Landau levels with both Rashba and Dresselhaus coupling

An electron in the continuum plane has H = ½π² + 0.2(σ_xπ_y − σ_yπ_x) + ½(σ_xπ_x − σ_yπ_y), with π = p + ½(−y, x) for a field B = 1, Pauli matrices σ and ħ = m = e = 1. With n the Landau index, the parity (−1)ⁿσ_z is conserved. Enclose E, the second Landau level of parity −1.

Bounds, including intermediate ones, are rounded outwards (lower ones down, upper ones up). Relative gaps and percentages come from the printed numbers.

The state (n, σ_z) has energy (n + ½). The Rashba term joins (n, ↑) to (n + 1, ↓), with the squared element 2·1·0.2²(n + 1) = 0.08(n + 1). The Dresselhaus term joins (n, ↓) to (n + 1, ↑), with ½(n + 1). The sector is a chain with energies aᵢ and bonds bᵢ from i to i + 1:
i | n, spin | aᵢ | bᵢ²
0 | 0, ↓ | 0.5 | 0.5
1 | 1, ↑ | 1.5 | 0.16
2 | 2, ↓ | 2.5 | 1.5
3 | 3, ↑ | 3.5 | 0.32
4 | 4, ↓ | 4.5 | 2.5
5 | 5, ↑ | 5.5 | 0.48
6 | 6, ↓ | 6.5 | 3.5
7 | 7, ↑ | 7.5 | 0.64
8 | 8, ↓ | 8.5 | 4.5
9 | 9, ↑ | 9.5 | 0.8

Cutting the chain gives upper bounds. For lower bounds, Cauchy–Schwarz trades each bond b of the tail for shifts −w and −b²/w of its two sites. If the tail then stays above ε, there are at most as many levels below ε as negative pivots dᵢ = aᵢ − ε − bᵢ²/dᵢ₊₁.

Keep 4 sites, with w alternating between 0.14 and 0.64 from b₃ on. Site 4 becomes 4.5 − 0.64 − 0.32/0.14 ≥ 1.574, and site 5 becomes 5.5 − 0.14 − 2.5/0.64 ≥ 1.453. Every two sites these rise by 0.86 and 0.44. At ε = 1.443:
  d₃ = 2.057 − 0.14 ≈ 1.917
  d₂ = 1.057 − 1.5/1.917 ≈ 0.274527
  d₁ = 0.057 − 0.16/0.274527 ≈ −0.52582
  d₀ = −0.943 + 0.5/0.52582 ≈ 0.0079
With one negative pivot, E ≥ 1.443. The plain cut at ε = 1.469 has
  d₃ = 2.031
  d₂ = 1.031 − 1.5/2.031 ≈ 0.2924476
  d₁ = 0.031 − 0.16/0.2924476 ≈ −0.516107
  d₀ = −0.969 + 0.5/0.516107 ≈ −0.00021
With two negative pivots, E ≤ 1.469.

Keep 8 sites, with w alternating between 0.099 and 0.57 from b₇ on. Site 8 becomes 8.5 − 0.57 − 0.64/0.099 ≥ 1.46535353, and site 9 becomes 9.5 − 0.099 − 4.5/0.57 ≥ 1.50626315. Every two sites these rise by 0.38 and 0.25. At ε = 1.44545614:
  d₇ = 6.05454386 − 0.099 ≈ 5.9555439
  d₆ = 5.05454386 − 3.5/5.9555439 ≈ 4.4668561
  d₅ = 4.05454386 − 0.48/4.4668561 ≈ 3.94708573
  d₄ = 3.05454386 − 2.5/3.94708573 ≈ 2.421165167
  d₃ = 2.05454386 − 0.32/2.421165167 ≈ 1.9223760904
  d₂ = 1.05454386 − 1.5/1.9223760904 ≈ 0.27425949864
  d₁ = 0.05454386 − 0.16/0.27425949864 ≈ −0.5288452324
  d₀ = −0.94545614 + 0.5/0.5288452324 ≈ 0.000000053
With one negative pivot, E ≥ 1.44545614. The plain cut at ε = 1.44545653 has
  d₇ = 6.05454347
  d₆ = 5.05454347 − 3.5/6.0545435 ≈ 4.4764652
  d₅ = 4.05454347 − 0.48/4.4764652 ≈ 3.94731601
  d₄ = 3.05454347 − 2.5/3.94731601 ≈ 2.421201727
  d₃ = 2.05454347 − 0.32/2.421201727 ≈ 1.9223776961
  d₂ = 1.05454347 − 1.5/1.9223776961 ≈ 0.2742597604
  d₁ = 0.05454347 − 0.16/0.2742597604 ≈ −0.5288450656
  d₀ = −0.94545653 + 0.5/0.5288450656 ≈ −0.000000039
With two negative pivots, E ≤ 1.44545653.

In exact arithmetic, with gaps relative to the cyclotron energy 1:
sites | first w | lower | upper | relative gap | seconds
2 | 0.52 | 1.29 | 1.87 | 0.58 | 0.03
3 | 0.79 | 1.43 | 1.72 | 0.29 | 0.04
4 | 0.14 | 1.443 | 1.469 | 0.026 | 0.03
5 | 0.64 | 1.4453 | 1.4506 | 0.0053 | 0.04
6 | 0.11 | 1.44545 | 1.44563 | 1.8e-4 | 0.04
8 | 0.099 | 1.44545614 | 1.44545653 | 3.9e-7 | 0.04
10 | 0.095 | 1.44545614786 | 1.44545614827 | 4.1e-10 | 0.04

The eigenstate's weights on sites 0 to 7 are about 0.1215, 0.2172, 0.4619, 0.1875, 0.0102, 0.0016, 4.0e-5 and 3.9e-6 (uncertified). They give ⟨σ_z⟩ ≈ −0.187. Second-order perturbation theory from site 1 gives 1.5 + 0.5/1 − 0.16/1 ≈ 1.840, which is above the best upper bound by 39% of 1.

The first three levels of each parity:
parity | level | lower | upper
+1 | 1 | 0.37394 | 0.37395
+1 | 2 | 0.96441 | 0.96442
+1 | 3 | 2.33334 | 2.33335
−1 | 1 | 0.11577 | 0.11578
−1 | 2 | 1.44545 | 1.44546
−1 | 3 | 2.04401 | 2.04402
The ground level has parity −1, and the first gap lies between 0.25816 and 0.25818.